Choosing operators to bound an ionization energy: 8 electrons in 6 orbitals of fulminic acid with its C–N–O angle at 80°

Fulminic acid (CHNO, SMILES C#[N+][O-]), with its C–N–O angle set to 80°. It lies in the xy plane. Bond lengths in Å: C–N 1.15; N–O 1.18. We keep 8 electrons in 6 localized RHF/6-31G* orbitals, and freeze the other 14. Filled in the mean field: 1 = σ(N–O), 2 = πz(C–N), 3 = pz(O), 4 = p(C) + p(O). Empty: 5 = πz*(C–N), 6 = σ*(N–O).

Let a_p and b_p remove an up and a down electron from orbital p, and E_pq = a_p†a_q + b_p†b_q. Then H = Σ h_pq E_pq + ½ Σ (pq|rs) (E_pq E_rs − δ_qr E_ps) is defined by these rounded integrals, with h_pq = h_qp and (pq|rs) = (qp|rs) = (rs|pq). Any others are set to zero. That can drop small repulsion integrals. With that and the rounding, this H is only a model of the active space. Energies are in millihartree.
h11 = −5615, h22 = −3497, h33 = −4492, h44 = −4418, h55 = −3198, h66 = −3831, h14 = 26, h16 = 373, h23 = −273, h25 = 287, h35 = −183, h46 = −42
(11|11) = 890, (11|22) = 483, (11|33) = 653, (11|44) = 620, (11|55) = 510, (11|66) = 785, (22|22) = 539, (22|33) = 359, (22|44) = 388, (22|55) = 529, (22|66) = 466, (33|33) = 772, (33|44) = 623, (33|55) = 379, (33|66) = 620, (44|44) = 654, (44|55) = 400, (44|66) = 574, (55|55) = 554, (55|66) = 508, (66|66) = 770
(12|12) = 20, (13|13) = 58, (14|14) = 73, (15|15) = 17, (16|16) = 179, (23|23) = 10, (24|24) = 6, (25|25) = 152, (26|26) = 16, (34|34) = 30, (35|35) = 27, (36|36) = 32, (45|45) = 8, (46|46) = 38, (56|56) = 25
(11|14) = −51, (11|16) = −36, (11|23) = 40, (11|25) = −98, (11|35) = 20, (11|46) = −7, (22|14) = 15, (22|16) = 64, (22|23) = 10, (22|25) = −18, (22|35) = −34, (22|46) = −26, (33|14) = −24, (33|16) = −144, (33|23) = 12, (33|25) = −39, (33|35) = 82, (33|46) = 38, (44|14) = 12, (44|16) = −111, (44|23) = 9, (44|25) = −2, (44|35) = 50, (44|46) = 21, (55|16) = 77, (55|23) = 15, (55|25) = −53, (55|35) = −33, (55|46) = −29, (66|14) = −60, (66|16) = −10, (66|23) = 33, (66|25) = −126, (66|35) = 21
(12|13) = 20, (12|15) = −12, (12|24) = 3, (12|26) = 15, (12|45) = 8, (12|56) = −19, (13|15) = −6, (13|24) = 2, (13|26) = 11, (13|36) = −33, (13|45) = 8, (13|56) = −20, (14|16) = −13, (14|23) = −7, (14|25) = 43, (14|46) = −27, (15|24) = 4, (15|26) = −14, (15|34) = 4, (15|36) = −8, (15|56) = 17, (16|23) = 13, (16|25) = −57, (16|35) = −48, (16|46) = −43, (23|25) = −29, (23|35) = −2, (23|46) = −5, (24|34) = 2, (24|36) = −2, (24|45) = 5, (25|35) = 2, (25|46) = 10, (26|34) = −2, (26|36) = 3, (26|45) = 4, (26|56) = −19, (34|36) = 3, (34|45) = 7, (34|56) = 2, (35|46) = 13, (36|56) = 3, (45|56) = −6

Let E₁ be the lowest energy of this finite-basis H for 8 electrons with total spin 0 (sector 1), and E₂ that for 7 electrons with total spin 1/2 (sector 2), in the same orbitals. To bound E₂ − E₁ we need both energies from both sides. ⟨H⟩ is linear in the moments γ_pq = ⟨E_pq⟩ and Γ(pq|rs) = ⟨E_pq E_rs⟩ − δ_qr γ_ps, the spin-free one- and two-electron reduced density matrices (RDMs). As H is real, we can take the state to be real, with γ_pq = γ_qp and Γ(pq|rs) = Γ(rs|pq) = Γ(qp|sr). Minimizing ⟨H⟩ over all values of the moments that meet a chosen set of necessary conditions is a semidefinite program, and gives a lower bound (the variational 2-RDM method, or bootstrap).

Our operators are the excitations E_pq, the triplet excitations M_pq = √6 b_p†a_q, the singlet pairs S_pq = b_q a_p + b_p a_q, the triplet pairs T_pq = √6 a_q a_p, the hole pairs S† and T†, and c_p = √2 a_p and c†. The square roots only clear fractions. Averaging a state over all directions of its spin leaves γ and Γ unchanged, so we always do so, for trial states too. Then γ and Γ determine the averages of our operators' products. Normal ordering gives
⟨E_pq†E_rs⟩ = δ_pr γ_qs + Γ(qp|rs)
⟨S_pq†S_rs⟩ = Γ(pr|qs) + Γ(ps|qr)
For holes, add 2δ_pq w_rs + 2δ_rs w_pq − δ_ps w_rq − δ_rq w_ps to each Γ(pq|rs), where w = δ − γ.

The N-representability conditions that we impose are:
- Sum rules, two for the number of electrons and one for the total spin: in sector 1, Σ γ_pp = 8, Σ_r Γ(pq|rr) = 7γ_pq and Σ_r Γ(pr|rq) = −2γ_pq, and in sector 2, Σ γ_pp = 7, Σ_r Γ(pq|rr) = 6γ_pq and Σ Γ(pq|qp) = −12.
- Box bounds: 0 ≤ γ_pp ≤ 2, 0 ≤ Γ(pp|qq) ≤ 4, and any other γ is within ±1 and Γ within ±2.
- ⟨A†A⟩ ≥ 0 for each single operator A above.
- The square O†O has ⟨O†O⟩ ≥ 0 for every real combination O of the operators in a chosen basis, so that their moment matrix ⟨A†B⟩ is positive semidefinite. It has a block for each type of operator, and the constant 1 counts as type E. Complete blocks give the P (S, T), Q (S†, T†) and G (E, M) conditions.

This H is small enough to diagonalize, so we do that first. To make a trial state for each sector, we take the main kets of its exact lowest state, and optimize and round their amplitudes. Each trial state, which we don't normalize, gives an upper bound. In its kets, pq creates the singlet pair a_p†b_q† + a_q†b_p†, pp creates a_p†b_p†, and a lone p creates a_p†.
ψ₁ = 500|11 22 33 44⟩ − 96|11 33 44 55⟩ − 27|22 33 44 66⟩ − 21|11 23 44 55⟩ − 13|11 22 44 55⟩ − 9|11 22 33 66⟩ − 9|14 22 33 66⟩ − 8|11 22 44 66⟩ + 8|16 22 35 44⟩ − 7|11 25 33 44⟩ + 6|16 25 33 44⟩ + 6|33 44 55 66⟩ − 5|12 33 44 56⟩ − 4|11 22 35 46⟩ + 3|11 24 33 56⟩ − 3|11 33 44 66⟩ + 3|16 22 44 55⟩ − 3|22 33 44 55⟩ + 2|11 33 55 66⟩ − 2|13 22 44 56⟩ + 2|14 33 55 66⟩ + 2|16 23 44 55⟩ − |22 35 44 66⟩
Its energy is U₁ ≈ −21128.727, and its correlation energy, counted from its first ket, is 50. The orbitals hold 1.99, 1.92, 1.99, 2.00, 0.08 and 0.01 electrons, each rounded separately.

ψ₂ = 100|11 22 44 3⟩ − 91|11 33 44 2⟩ − 15|11 44 55 3⟩ + 8|11 22 44 5⟩ − 6|16 22 44 3⟩ + 5|11 35 44 2⟩ − 5|22 44 66 3⟩ + 5|33 44 66 2⟩ + 3|11 22 46 3⟩ − 3|11 25 44 3⟩ − 3|11 33 44 5⟩ + 2|11 33 66 2⟩ + 2|11 44 66 2⟩ + 2|13 22 44 6⟩ + 2|14 33 66 2⟩ − 2|16 33 44 5⟩ − 2|16 35 44 2⟩ − |11 22 66 3⟩ + |11 35 46 2⟩ − |12 44 56 3⟩ − |14 22 66 3⟩ + |16 25 44 3⟩ − |16 33 44 2⟩ + |16 44 55 3⟩
Its energy is U₂ ≈ −20761.463, and its correlation energy, counted from the determinant of its most occupied natural orbitals, is 46. The orbitals hold 1.99, 1.53, 1.44, 2.00, 0.04 and 0.02 electrons, each rounded separately. We also solve each sector with complete blocks beforehand, and use those bounds and the exact energies to decide when to stop.

Each sector's gap is its U minus its lower bound, a gain is a rise of that bound, and the window on E₂ − E₁ is the sum of the two gaps. We use one basis for both sectors. We start from 51 operators, and add 16 by a quick search in sector 1 that, after each solve, takes the candidate with the highest estimated gain per operator. That gives this basis:
Complete blocks: M, T†
Block E: E16, E23, E25, E35, E46, E52, E53, E61, E64
Block S†: S11†, S22†, S33†, S35†, S44†, S55†, S66†
The bounds are then −21137.76 and −20940.4.

At each step we look for single operators or groups of up to three that would rule out either sector's minimizer, and shortlist them by cheap estimates that use the trial states. We try each candidate by solving both sectors again, and keep the one that narrows the window most per operator. Those that we show or work through are picked afterwards: the winner, the best for each sector alone, and a sample that favours the better ones. We give each with the lowest eigenvalue that its block would have at each sector's minimizer. It can gain only where that is negative. Choices are made before rounding, and ties or very near ties are broken arbitrarily. Gains, losses and computed bounds follow from the rounded gaps, so a very small gain or loss shows as zero. Moments, matrix entries, weights and other diagnostics are each rounded from unrounded values, so they can disagree in the last digits, or show as zero when small. Numbers are computed in floating point unless they are called proved. Proved bounds are rounded outwards, and their differences come from the printed numbers. By the minimizer we mean the optimal moments, taken near their analytic centre if they aren't unique.

Step 1. The gaps are 9.03 and 178.9. We try 22 candidates, and show 8.
The minimizer in sector 1 has Γ(12|56) = 0.034 (0.013 in ψ₁; coefficient −38 in ⟨H⟩, counting every term with this moment) and γ22 = 1.911 (1.924 in ψ₁). For A = E12, B = E26 and C = E65,
⟨A†A⟩ = γ22 + Γ(12|21) = 0.0131
⟨A†B⟩ = Γ(12|62) = −0.0021, ⟨B†B⟩ = γ66 + Γ(26|62) = 0.010
⟨A†C⟩ = Γ(12|56) = 0.0342, ⟨B†C⟩ = Γ(26|56) = 0.015, ⟨C†C⟩ = γ55 + Γ(56|65) = 0.099
So O = A + 0.7B − 0.4C has ⟨O†O⟩ = −0.0049, against 0.012 in ψ₁.
add | eigenvalue in sector 1 | in sector 2 | gain in sector 1 | in sector 2
E11, E33, E55 | −0.013 | −0.52 | 1.53 | 72.0
E12, E26, E65 | −0.0031 | −0.15 | 0.06 | 10.6
E22, E33, E55 | −0.020 | −0.87 | 2.94 | 131.9
E32 | −0.0013 | −0.041 | 0.09 | 3.8
E33 | −0.0071 | −0.26 | 0.47 | 25.7
E44 | −0.0061 | −0.082 | 0.37 | 7.5
E66 | −0.000037 | −0.18 | 0.00 | 7.2
S25† | −0.019 | −0.13 | 0.88 | 5.1
We keep E22, E33 and E55.

The dual solution is a certificate: it writes ⟨H⟩ as the bound plus nonnegative terms, such as weighted squares. A term's slack is its value in ψ, so the slacks add up to the gap and show where the bound, or ψ, falls short. In a tight certificate, an operator's square can therefore have a large weight only if the operator nearly annihilates ψ. A certificate's split into squares isn't unique, so squares that we quote in different places can come from different splits.

Step 2. The gaps are 6.09 and 47.0. We try 18 candidates, and show 7.
Sector 2. Slack in each block or other part of the certificate, leaving out any that rounds to zero: box bounds 0.2, single operators 2.7, E 17.7, M 19.4, S† 4.1, T† 2.9.
Sector 2. Terms with most slack, taking at most one from each block: the square of E16 + 0.82 E25 + 0.64 E22 + 0.56 E55 + … with weight 90 has 11; the square of M16 − 0.15 M55 + 0.14 M33 − 0.14 M46 + … with weight 79 has 5.
The minimizer in sector 2 has Γ(25|25) = −0.36 (−0.16 in ψ₂; coefficient 152 in ⟨H⟩), Γ(25|35) = 0.01 (−0.07 in ψ₂; coefficient 4 in ⟨H⟩), Γ(22|22) = 1.03, Γ(22|23) = 0.43, Γ(22|33) = 1.89, Γ(23|32) = −0.84 and Γ(55|55) = 0.08. For O = S55 + 0.4 S22 − 0.3 S23,
⟨O†O⟩ = 2Γ(55|55) + 0.32Γ(22|22) + 0.09[Γ(22|33) + Γ(23|32)] + 1.6Γ(25|25) − 1.2Γ(25|35) − 0.48Γ(22|23) = 0.16 + 0.33 + 0.09 − 0.58 − 0.01 − 0.21 = −0.22, against 0.081 in ψ₂.
add | eigenvalue 1 | eigenvalue 2 | gain 1 | gain 2
1 | −0.0022 | −0.022 | 1.06 | 5.0
E11, E66 | −0.0089 | −0.086 | 1.16 | 11.0
E32 | −0.00070 | −0.038 | 0.06 | 4.1
E66 | −0.0036 | −0.050 | 0.40 | 4.4
S11, S25, S66 | −0.018 | −0.038 | 0.25 | 0.7
S22, S23, S55 | −0.00052 | −0.18 | 0.00 | 2.4
S25† | −0.015 | −0.060 | 0.48 | 1.8
We keep E11 and E66. The sum E11 + E66 counts the electrons in σ(N–O) and σ*(N–O) together, and that number fluctuates much less than its parts: its variance is 0.0036 in ψ₂, against 0.019 for E11 alone. The new certificate in sector 2 has E11 in the square of E66 − 0.96 E55 − 0.92 E22 + 0.75 E11 + 0.21 E23 + …, with weight 77, and its cross terms with E11 supply 24 of the coefficient 80 of Γ(11|23) in ⟨H⟩.

Step 3. The gaps are 4.93 and 36.0. We try 17 candidates, and show 7.
Sector 1. Terms with most slack: the square of M26 − 0.9 M56 − 0.6 M12 + 0.41 M31 + … with weight 21 has 1.0; the square of E16 + 0.41 E55 + 0.39 E22 − 0.36 E66 + … with weight 315 has 0.38; the square of T16† + 0.51 T25† − 0.33 T46† + 0.21 T35† + … with weight 137 has 0.34.
Sector 1. The off-diagonal moments that lower the minimizer's energy most, relative to ψ₁, are Γ(16|16) = −0.118 (−0.107 in ψ₁; coefficient 179 in ⟨H⟩), Γ(15|26) = 0.06 (0.00 in ψ₁; coefficient −28 in ⟨H⟩) and Γ(25|25) = −0.376 (−0.368 in ψ₁; coefficient 152 in ⟨H⟩).
The minimizer in sector 2 has Γ(14|66) = 0.030 (0.007 in ψ₂; coefficient −120 in ⟨H⟩) and γ11 = 1.974 (1.986 in ψ₂). For A = E41 and B = E66,
⟨A†A⟩ = γ11 + Γ(14|41) = 0.0083
⟨A†B⟩ = Γ(14|66) = 0.030, ⟨B†B⟩ = γ66 + Γ(66|66) = 0.063
So O = A − 0.4B has ⟨O†O⟩ = −0.0056, against 0.0010 in ψ₂.
add | eigenvalue 1 | eigenvalue 2 | gain 1 | gain 2
E14 | −0.0013 | −0.031 | 0.25 | 2.7
E15, E26, E36 | −0.0050 | −0.017 | 0.46 | 0.9
E15, E36 | −0.0022 | −0.000002 | 0.14 | 0.0
E32 | −0.0010 | −0.052 | 0.10 | 6.9
E41 | −0.00064 | −0.025 | 0.08 | 2.1
S25† | −0.014 | −0.061 | 0.19 | 2.3
S46† | −0.0024 | −0.017 | 0.14 | 0.4
We keep E32, which moves an electron from πz(C–N) to pz(O).

Step 4. The gaps are 4.83 and 29.13. We try 16 candidates, and show 9.
Sector 1. Slack by part: single operators 0.06, E 0.67, M 3.02, S† 0.38, T† 0.70.
Sector 2. Terms with most slack: the square of E25 + 0.69 E22 − 0.61 E66 + 0.47 E55 + … with weight 122 has 6; the square of M16 − 0.8 M66 − 0.6 M11 − 0.46 M25 + … with weight 71 has 4.0; the square of T15† − 0.51 T26† − 0.51 T36† − 0.33 T12† + … with weight 60 has 2.5.
The minimizer in sector 2 has Γ(35|64) = 0.024 (0.004 in ψ₂; coefficient 26 in ⟨H⟩) and Γ(14|46) = 0.053 (0.066 in ψ₂; coefficient −54 in ⟨H⟩). For A = E46, B = E41 and C = E35,
⟨A†A⟩ = γ66 + Γ(46|64) = 0.0156
⟨A†B⟩ = γ16 + Γ(14|46) = −0.0050, ⟨B†B⟩ = γ11 + Γ(14|41) = 0.011
⟨A†C⟩ = Γ(35|64) = 0.0236, ⟨B†C⟩ = Γ(14|35) = 0.0105, ⟨C†C⟩ = γ55 + Γ(35|53) = 0.052
So O = A + 0.8B − 0.6C has ⟨O†O⟩ = −0.0050, against 0.010 in ψ₂.
add | eigenvalue 1 | eigenvalue 2 | gain 1 | gain 2
1 | −0.00028 | −0.0057 | 0.11 | 2.51
E14 | −0.0012 | −0.022 | 0.24 | 1.75
E15, E26, E62 | −0.0041 | −0.019 | 0.19 | 0.50
E21, E31, E56 | −0.0020 | −0.022 | 0.09 | 1.49
E41 | −0.00080 | −0.020 | 0.10 | 1.53
E44 | −0.0010 | −0.032 | 0.11 | 2.51
S22, S55, S66 | −0.015 | −0.094 | 0.05 | 1.33
S16† | −0.0025 | −0.010 | 0.11 | 0.21
S25† | −0.014 | −0.048 | 0.19 | 0.45
We keep the constant.

Step 5. The gaps are 4.72 and 26.62. We try 14 candidates, and show 6.
The minimizer in sector 2 has γ44 = 1.983 (1.998 in ψ₂) and Γ(14|66) = 0.020 (0.007 in ψ₂; coefficient −120 in ⟨H⟩). For A = E14, B = E25, C = E66 and D = E52,
⟨A†A⟩ = γ44 + Γ(14|41) = 0.0087
⟨A†B⟩ = Γ(14|52) = −0.0104, ⟨B†B⟩ = γ55 + Γ(25|52) = 0.080
⟨A†C⟩ = Γ(14|66) = 0.0198, ⟨B†C⟩ = Γ(25|66) = −0.001, ⟨C†C⟩ = γ66 + Γ(66|66) = 0.044
⟨A†D⟩ = Γ(14|25) = −0.011, ⟨B†D⟩ = Γ(25|25) = −0.280, ⟨C†D⟩ = Γ(25|66) = −0.001, ⟨D†D⟩ = γ22 + Γ(25|52) = 1.48
So O = A + 0.4B − 0.4C + 0.1D has ⟨O†O⟩ = −0.0050, against 0.021 in ψ₂.
add | eigenvalue 1 | eigenvalue 2 | gain 1 | gain 2
E14 | −0.00090 | −0.023 | 0.15 | 2.36
E15, E26, E36 | −0.0049 | −0.019 | 0.46 | 0.25
S22, S23, S55 | 0.0045 | −0.083 | 0.00 | 1.59
S13†, S36†, S56† | −0.00055 | −0.028 | 0.02 | 1.58
S23† | −0.0040 | −0.035 | 0.09 | 0.72
S25† | −0.014 | −0.018 | 0.18 | 0.11
We keep E14, which moves an electron from p(C) + p(O) to σ(N–O). Since E14 puts an electron into the nearly full σ(N–O), it nearly annihilates ψ₂, and its square averages to only 0.015 there. The new certificate in sector 2 has E14 in the square of E66 + 0.95 E11 − 0.54 E14 − 0.3 E25 − 2.03 + …, with weight 199, and its cross terms with E14 supply 64 of the coefficient 86 of Γ(14|52) in ⟨H⟩.

Step 6. The gaps are 4.57 and 24.26. We try 13 candidates, and show 7.
The minimizer in sector 2 has Γ(24|34) = −0.015 (0.000 in ψ₂; coefficient 4 in ⟨H⟩) and Γ(44|44) = 1.987 (1.996 in ψ₂). For A = S44†, B = S23† and C = S66†,
⟨A†A⟩ = 4 − 4γ44 + 2Γ(44|44) = 0.006
⟨A†B⟩ = 2Γ(24|34) = −0.031, ⟨B†B⟩ = 2 − γ22 − γ33 + Γ(22|33) + Γ(23|32) = 0.071
⟨A†C⟩ = 2Γ(46|46) = −0.14, ⟨B†C⟩ = 2Γ(26|36) = 0.00, ⟨C†C⟩ = 4 − 4γ66 + 2Γ(66|66) = 3.93
So O = A + 0.4B + 0.04C has ⟨O†O⟩ = −0.012, against 0.0041 in ψ₂.
add | eigenvalue 1 | eigenvalue 2 | gain 1 | gain 2
E15, E26, E36 | −0.0049 | −0.010 | 0.50 | 0.22
E15, E26, E62 | −0.0047 | −0.017 | 0.25 | 0.31
E15, E36 | −0.0023 | −0.0011 | 0.16 | 0.01
E41 | −0.00021 | −0.013 | 0.02 | 0.81
S22, S55, S66 | −0.021 | −0.095 | 0.09 | 1.25
S14† | −0.0040 | −0.048 | 0.01 | 0.28
S23† | −0.0046 | −0.028 | 0.11 | 0.55
We keep E41, which moves an electron from σ(N–O) to p(C) + p(O). Since E41 puts an electron into the nearly full p(C) + p(O), it nearly annihilates ψ₂, and its square averages to only 0.0027 there. The new certificate in sector 2 has E41 in the square of E11 + 0.84 E41 + 0.56 E25 − 2.8 + …, with weight 63, and its cross terms with E41 supply 60 of the coefficient 86 of Γ(14|25) in ⟨H⟩.

Step 7. The gaps are 4.55 and 23.45. We try 12 candidates, and show 8.
The minimizer in sector 2 has Γ(13|36) = 0.10 (0.05 in ψ₂; coefficient −66 in ⟨H⟩) and Γ(13|31) = −1.442 (−1.425 in ψ₂; coefficient 58 in ⟨H⟩). For A = S13† and B = S36†,
⟨A†A⟩ = 2 − γ11 − γ33 + Γ(11|33) + Γ(13|31) = 0
⟨A†B⟩ = −γ16 + Γ(13|36) + Γ(16|33) = 0.114, ⟨B†B⟩ = 2 − γ33 − γ66 + Γ(33|66) + Γ(36|63) = 0.53
So O = A − 0.2B has ⟨O†O⟩ = −0.024, against 0.0082 in ψ₂.
add | eigenvalue 1 | eigenvalue 2 | gain 1 | gain 2
E15, E26, E36 | −0.0048 | −0.013 | 0.51 | 0.24
S22, S23, S55 | 0.0039 | −0.085 | 0.00 | 1.56
S13†, S36† | 0 | −0.024 | 0.00 | 1.15
S14† | −0.0051 | −0.041 | 0.02 | 0.15
S16† | −0.0027 | −0.012 | 0.14 | 0.41
S23† | −0.0040 | −0.022 | 0.11 | 0.42
S25† | −0.013 | −0.017 | 0.17 | 0.21
S46† | −0.0017 | −0.0048 | 0.11 | 0.07
We keep S13† and S36†. To see why S13† and S36† go together, note that S13†|16 22 44 3⟩ = −S36†|11 22 44 3⟩ and S13†|13 22 44 6⟩ = 2 S36†|11 22 44 3⟩. In ψ₂, |16 22 44 3⟩, |13 22 44 6⟩ and |11 22 44 3⟩ have amplitudes −6, 2 and 100, so they cancel in S13† − 0.1 S36†. Its square averages to 0.0026 in ψ₂, against 0.0081 for S13† alone. The new certificate in sector 2 has S36† in the square of S13† − 0.17 S36†, with weight 86, and its cross terms with S36† supply −30 of the coefficient −66 of Γ(13|36) in ⟨H⟩.

Step 8. The gaps are 4.55 and 22.30. We try 18 candidates, and show 9.
Sector 2. Off the diagonal, the energy is lowered most by Γ(25|25) = −0.26 (−0.16 in ψ₂; coefficient 152 in ⟨H⟩), Γ(33|35) = −0.098 (−0.064 in ψ₂; coefficient 164 in ⟨H⟩), Γ(16|33) = −0.038 (−0.057 in ψ₂; coefficient −288 in ⟨H⟩) and Γ(35|44) = −0.10 (−0.04 in ψ₂; coefficient 100 in ⟨H⟩).
The minimizer in sector 2 has Γ(12|56) = 0.029 (0.006 in ψ₂; coefficient −38 in ⟨H⟩), Γ(56|65) = −0.016 (−0.001 in ψ₂; coefficient 25 in ⟨H⟩), γ11 = 1.982, γ66 = 0.026, Γ(12|21) = −1.467, Γ(12|31) = −0.491, Γ(13|31) = −1.432 and Γ(13|56) = 0.017. For O = E56 − 0.5 E21 − 0.4 E31,
⟨O†O⟩ = [γ66 + Γ(56|65)] + 0.25[γ11 + Γ(12|21)] + 0.16[γ11 + Γ(13|31)] − Γ(12|56) − 0.8Γ(13|56) + 0.4Γ(12|31) = 0.0100 + 0.1288 + 0.0880 − 0.0290 − 0.0136 − 0.1964 = −0.0122, against 0.019 in ψ₂.
add | eigenvalue 1 | eigenvalue 2 | gain 1 | gain 2
E15, E26, E36 | −0.0048 | −0.011 | 0.51 | 0.24
E21, E31, E56 | −0.0019 | −0.011 | 0.09 | 0.46
S22, S23, S55 | 0.0039 | −0.085 | 0.00 | 1.48
S22, S55, S66 | −0.020 | −0.10 | 0.10 | 1.18
S12† | 0 | −0.0017 | 0.00 | 0.05
S23† | −0.0040 | −0.024 | 0.11 | 0.46
S24† | 0 | −0.0029 | 0.00 | 0.02
S25† | −0.013 | −0.023 | 0.17 | 0.37
S56† | −0.00019 | −0.0046 | 0.01 | 0.36
We keep S23†, which puts a singlet pair into πz(C–N) and pz(O). The new certificate in sector 2 has S23† in the square of S11† + 0.5 S44† + 0.27 S33† + 0.21 S23† + …, with weight 50, and its cross terms with S23† supply 11 of the coefficient 24 of Γ(23|33) in ⟨H⟩.

Step 9. The gaps are 4.44 and 21.84. We try 17 candidates, and show 10.
The minimizer in sector 2 has Γ(24|54) = −0.016 (0.000 in ψ₂; coefficient 10 in ⟨H⟩) and γ55 = 0.070 (0.036 in ψ₂). For A = S44†, B = S25† and C = S35†,
⟨A†A⟩ = 4 − 4γ44 + 2Γ(44|44) = 0.004
⟨A†B⟩ = 2Γ(24|54) = −0.032, ⟨B†B⟩ = 2 − γ22 − γ55 + Γ(22|55) + Γ(25|52) = 0.454
⟨A†C⟩ = 2Γ(34|54) = 0.014, ⟨B†C⟩ = −γ23 + Γ(23|55) + Γ(25|53) = −0.480, ⟨C†C⟩ = 2 − γ33 − γ55 + Γ(33|55) + Γ(35|53) = 0.523
So O = A + 0.7B + 0.6C has ⟨O†O⟩ = −0.016, against 0.011 in ψ₂.
add | eigenvalue 1 | eigenvalue 2 | gain 1 | gain 2
E15, E26, E51 | −0.0047 | −0.0082 | 0.28 | 0.16
E15, E36 | −0.0023 | −0.0019 | 0.16 | 0.01
S12, S36, S56 | 0.0047 | −0.015 | 0.00 | 0.36
S22, S23, S55 | 0.0041 | −0.087 | 0.00 | 1.67
S22, S55, S66 | −0.016 | −0.11 | 0.07 | 1.35
S16† | −0.0030 | −0.0086 | 0.18 | 0.29
S25† | −0.012 | −0.024 | 0.15 | 0.43
S26† | −0.0014 | −0.00048 | 0.10 | 0.04
S46† | −0.0019 | −0.0059 | 0.13 | 0.07
S56† | −0.00023 | −0.0047 | 0.00 | 0.38
We keep S25†, which puts a singlet pair into πz(C–N) and πz*(C–N). The operator S25† + 0.9 S35† puts an electron into the combination of orbitals φ2 + 0.9φ3 (where φ_p is orbital p), which already holds 1.97 electrons. So its square averages to only 0.020 in ψ₂, against 0.45 for S25† alone. The new certificate in sector 2 has S25† in the square of S33† + 0.58 S11† − 0.37 S25† + 0.19 S22† − 0.14 S35† + …, with weight 32, and its cross terms with S25† supply −9.0 of the coefficient −36 of Γ(22|25) in ⟨H⟩.

Step 10. The gaps are 4.29 and 21.41. We try 17 candidates, and show 8.
The minimizer in sector 2 has Γ(36|65) = −0.014 (0.000 in ψ₂; coefficient 6 in ⟨H⟩) and Γ(56|65) = −0.016 (−0.001 in ψ₂; coefficient 25 in ⟨H⟩). For A = S56, B = S36 and C = S12,
⟨A†A⟩ = Γ(55|66) + Γ(56|65) = 0.007
⟨A†B⟩ = Γ(35|66) + Γ(36|65) = −0.013, ⟨B†B⟩ = Γ(33|66) + Γ(36|63) = 0
⟨A†C⟩ = Γ(15|26) + Γ(16|25) = 0.13, ⟨B†C⟩ = Γ(13|26) + Γ(16|23) = 0.01, ⟨C†C⟩ = Γ(11|22) + Γ(12|21) = 1.47
So O = A + 0.9B − 0.1C has ⟨O†O⟩ = −0.030, against 0.014 in ψ₂.
add | eigenvalue 1 | eigenvalue 2 | gain 1 | gain 2
E15, E26, E51 | −0.0052 | −0.0084 | 0.33 | 0.12
S12, S36, S56 | 0.0042 | −0.017 | 0.00 | 0.30
S22, S23, S55 | 0.0038 | −0.091 | 0.00 | 1.82
S12† | −0.000001 | −0.0014 | 0.00 | 0.03
S14† | −0.011 | −0.048 | 0.07 | 0.42
S15† | 0 | −0.000006 | 0.00 | 0.00
S16† | −0.0067 | −0.013 | 0.57 | 0.54
S56† | −0.00025 | −0.0048 | 0.01 | 0.39
We keep S16†, which puts a singlet pair into σ(N–O) and σ*(N–O).

Step 11. The gaps are 3.72 and 20.87. We try 16 candidates, and show 8.
The minimizer in sector 2 has Γ(25|25) = −0.257 (−0.16 in ψ₂; coefficient 152 in ⟨H⟩), Γ(25|35) = 0.00 (−0.07 in ψ₂; coefficient 4 in ⟨H⟩), Γ(22|22) = 1.04, Γ(22|23) = 0.47, Γ(22|33) = 1.91, Γ(23|32) = −0.93 and Γ(55|55) = 0.045. For O = S55 + 0.4 S22 − 0.3 S23,
⟨O†O⟩ = 2Γ(55|55) + 0.32Γ(22|22) + 0.09[Γ(22|33) + Γ(23|32)] + 1.6Γ(25|25) − 1.2Γ(25|35) − 0.48Γ(22|23) = 0.090 + 0.333 + 0.088 − 0.411 + 0.000 − 0.226 = −0.126, against 0.081 in ψ₂.
add | eigenvalue 1 | eigenvalue 2 | gain 1 | gain 2
S22, S23, S55 | 0.0040 | −0.10 | 0.00 | 1.95
S22, S55 | 0.019 | −0.036 | 0.00 | 0.66
S12† | 0 | −0.0014 | 0.00 | 0.03
S14† | −0.016 | −0.023 | 0.11 | 0.43
S15† | 0 | −0.00048 | 0.00 | 0.01
S24† | 0 | −0.00042 | 0.00 | 0.00
S26† | −0.0011 | −0.00035 | 0.06 | 0.03
S34† | −0.000065 | −0.0048 | 0.01 | 0.27
We keep S22, S23 and S55. Note that S55|11 44 55 3⟩ = S22|11 22 44 3⟩. These kets have amplitudes −15 and 100 in ψ₂, so they cancel in S55 + 0.15 S22. Its square averages to 0.00055 in ψ₂, against 0.048 for S55 alone. The new certificate in sector 2 has S22 in the square of S55 + 0.28 S22 − 0.16 S23, with weight 44, and its cross terms with S22 supply 49 of the coefficient 152 of Γ(25|25) in ⟨H⟩.

Step 12. The gaps are 3.72 and 18.92. We try 23 candidates, and show 6.
The minimizer in sector 2 has Γ(13|45) = −0.04 (0.00 in ψ₂; coefficient 16 in ⟨H⟩) and Γ(15|42) = −0.022 (0.000 in ψ₂; coefficient 8 in ⟨H⟩). For A = S14†, B = S25† and C = S35†,
⟨A†A⟩ = 2 − γ11 − γ44 + Γ(11|44) + Γ(14|41) = 0
⟨A†B⟩ = Γ(12|45) + Γ(15|42) = 0.005, ⟨B†B⟩ = 2 − γ22 − γ55 + Γ(22|55) + Γ(25|52) = 0.435
⟨A†C⟩ = Γ(13|45) + Γ(15|43) = −0.032, ⟨B†C⟩ = −γ23 + Γ(23|55) + Γ(25|53) = −0.476, ⟨C†C⟩ = 2 − γ33 − γ55 + Γ(33|55) + Γ(35|53) = 0.54
So O = A + 0.6B + 0.5C has ⟨O†O⟩ = −0.020, against 0.0088 in ψ₂.
add | eigenvalue 1 | eigenvalue 2 | gain 1 | gain 2
E26, E36 | −0.0015 | −0.0079 | 0.08 | 0.11
S11, S25, S66 | −0.037 | −0.12 | 0.46 | 3.64
S25 | 0.0040 | −0.025 | 0.00 | 2.37
S66 | −0.023 | −0.11 | 0.18 | 1.10
S14† | −0.016 | −0.021 | 0.11 | 0.48
S24† | 0 | −0.0026 | 0.00 | 0.01
We keep S25, which takes a singlet pair from πz(C–N) and πz*(C–N).

Step 13. The gaps are 3.72 and 16.55. We try 22 candidates, and show 7.
The minimizer in sector 2 has Γ(26|26) = −0.09 (0.00 in ψ₂; coefficient 16 in ⟨H⟩), Γ(56|56) = −0.020 (0.000 in ψ₂; coefficient 25 in ⟨H⟩), Γ(25|25) = −0.20 (−0.16 in ψ₂; coefficient 152 in ⟨H⟩), Γ(22|22) = 1.07, Γ(55|55) = 0.042 and Γ(66|66) = 0.014. For O = S55 + S66 + 0.3 S22,
⟨O†O⟩ = 2Γ(55|55) + 2Γ(66|66) + 0.18Γ(22|22) + 4Γ(56|56) + 1.2Γ(25|25) + 1.2Γ(26|26) = 0.084 + 0.028 + 0.193 − 0.080 − 0.240 − 0.108 = −0.123, against 0.065 in ψ₂.
add | eigenvalue 1 | eigenvalue 2 | gain 1 | gain 2
S14 | 0.0040 | −0.0015 | 0.00 | 0.01
S33 | 0.0016 | −0.082 | 0.00 | 1.24
S33, S66 | −0.032 | −0.21 | 0.38 | 2.65
S35 | 0.0040 | −0.013 | 0.00 | 0.76
S66 | −0.027 | −0.085 | 0.31 | 1.08
S34† | −0.000065 | −0.0059 | 0.01 | 0.19
S45† | −0.00053 | −0.0043 | 0.01 | 0.03
We keep S33 and S66.

Step 14. The gaps are 3.34 and 13.90. We try 23 candidates, and show 7.
Sector 2. Slack by part: single operators 0.3, E 3.7, M 6.2, S 0.6, S† 2.2, T† 0.9.
Sector 2. Terms with most slack: the square of M16 − 0.68 M25 − 0.56 M66 − 0.33 M35 + … with weight 77 has 2.2; the square of E16 + 0.45 E22 + 0.42 E55 − 0.86 + … with weight 493 has 2.0.
Sector 2. Off the diagonal, the energy is lowered most by Γ(33|35) = −0.10 (−0.06 in ψ₂; coefficient 164 in ⟨H⟩), Γ(35|44) = −0.10 (−0.04 in ψ₂; coefficient 100 in ⟨H⟩), Γ(16|33) = −0.039 (−0.057 in ψ₂; coefficient −288 in ⟨H⟩) and Γ(25|25) = −0.187 (−0.160 in ψ₂; coefficient 152 in ⟨H⟩).
The minimizer in sector 2 has Γ(13|45) = −0.06 (0.00 in ψ₂; coefficient 16 in ⟨H⟩) and Γ(15|42) = −0.04 (0.00 in ψ₂; coefficient 8 in ⟨H⟩). For A = S14†, B = S25† and C = S35†,
⟨A†A⟩ = 2 − γ11 − γ44 + Γ(11|44) + Γ(14|41) = 0.001
⟨A†B⟩ = Γ(12|45) + Γ(15|42) = 0.008, ⟨B†B⟩ = 2 − γ22 − γ55 + Γ(22|55) + Γ(25|52) = 0.445
⟨A†C⟩ = Γ(13|45) + Γ(15|43) = −0.036, ⟨B†C⟩ = −γ23 + Γ(23|55) + Γ(25|53) = −0.490, ⟨C†C⟩ = 2 − γ33 − γ55 + Γ(33|55) + Γ(35|53) = 0.553
So O = A + 0.6B + 0.6C has ⟨O†O⟩ = −0.026, against 0.011 in ψ₂.
add | eigenvalue 1 | eigenvalue 2 | gain 1 | gain 2
E12, E15, E26 | −0.00036 | −0.0085 | 0.00 | 0.14
E15, E26, E36 | −0.0038 | −0.010 | 0.47 | 0.06
E21, E42, E45 | 0 | −0.0088 | 0.00 | 0.15
S44 | −0.0014 | −0.0049 | 0.03 | 0.10
S14† | −0.015 | −0.028 | 0.10 | 0.42
S34† | −0.00012 | −0.0068 | 0.01 | 0.28
S46† | −0.0010 | −0.0057 | 0.03 | 0.05
We keep S14†, which puts a singlet pair into σ(N–O) and p(C) + p(O).

Step 15. The gaps are 3.24 and 13.48. We try 21 candidates, and show 8.
The minimizer in sector 1 has Γ(26|56) = 0.006 (0.000 in ψ₁; coefficient −38 in ⟨H⟩). For A = S66, B = S25, C = S11 and D = S33,
⟨A†A⟩ = 2Γ(66|66) = 0.0198
⟨A†B⟩ = 2Γ(26|56) = 0.0121, ⟨B†B⟩ = Γ(22|55) + Γ(25|52) = 0.0107
⟨A†C⟩ = 2Γ(16|16) = −0.223, ⟨B†C⟩ = 2Γ(12|15) = −0.002, ⟨C†C⟩ = 2Γ(11|11) = 3.97
⟨A†D⟩ = 2Γ(36|36) = −0.10, ⟨B†D⟩ = 2Γ(23|53) = 0.00, ⟨C†D⟩ = 2Γ(13|13) = 0.01, ⟨D†D⟩ = 2Γ(33|33) = 3.97
So O = A − 0.8B + 0.06C + 0.02D has ⟨O†O⟩ = −0.0074, against 0.010 in ψ₁.
add | eigenvalue 1 | eigenvalue 2 | gain 1 | gain 2
S11 | −0.0091 | −0.010 | 0.17 | 0.25
S14 | −0.0014 | −0.00089 | 0.03 | 0.03
S16 | −0.00053 | −0.0011 | 0.01 | 0.02
S35 | −0.0028 | −0.0074 | 0.04 | 0.21
S44 | −0.0013 | −0.0043 | 0.03 | 0.09
S26† | −0.0014 | −0.00034 | 0.11 | 0.02
S34† | −0.00012 | −0.0080 | 0.01 | 0.31
S46† | −0.00063 | −0.0044 | 0.01 | 0.03
We keep S11, which takes a singlet pair from σ(N–O). Note that S66|22 44 66 3⟩ = S11|11 22 44 3⟩. These kets have amplitudes −5 and 100 in ψ₂, so they cancel in S66 + 0.05 S11. Its square averages to 0.0043 in ψ₂, against 0.015 for S66 alone. The new certificate in sector 2 has S11 in the square of S55 + 0.75 S66 + 0.69 S25 + 0.06 S11 + …, with weight 19, and its cross terms with S11 supply 4.3 of the coefficient 17 of Γ(15|15) in ⟨H⟩.

With 22 operators added, the gaps are 3.07 and 13.23. We stop here to keep the program small. Complete blocks would leave 1.637 and 10.00.

The sum-of-squares certificate for the conditions that we chose, rounded to rational numbers and verified in exact arithmetic, proves E₁ ≥ −21131.81. These are some of its main squares:
weight | operator | slack
702 | E16 + 0.28 E55 + 0.27 E22 − 0.29 + … | 0.27
203 | E46 − 0.58 E41 − 0.45 E55 + 1.98 + … | 0.09
130 | E25 − 0.55 E66 − 0.42 E11 + 0.38 E22 + … | 0.18
47 | M25 + 0.32 M35 − 0.22 M41 − 0.18 M52 + … | 0.10

The sum-of-squares certificate for the conditions that we chose, rounded to rational numbers and verified in exact arithmetic, proves E₂ ≥ −20774.70. These are some of its main squares:
weight | operator | slack
727 | E16 + 0.23 E55 + 0.22 E22 − 0.41 + … | 1.5
143 | E22 + 0.87 E55 + 0.52 E32 − 2.11 + … | 0.5
82 | M25 + 0.52 M35 + 0.21 M55 − 0.21 M22 + … | 1.4
43 | S25† + 0.96 S35† − 0.61 S16† − 0.39 S22† + … | 1.1

With the trial states, we have proved −21131.81 ≤ E₁ ≤ −21128.72 and −20774.70 ≤ E₂ ≤ −20761.46, and so 354.02 ≤ E₂ − E₁ ≤ 370.35. In particular, sector 1 is the lower. This holds for this rounded H, and is not a bound for the real molecule. Our earlier diagonalization gave E₂ − E₁ ≈ 365.91.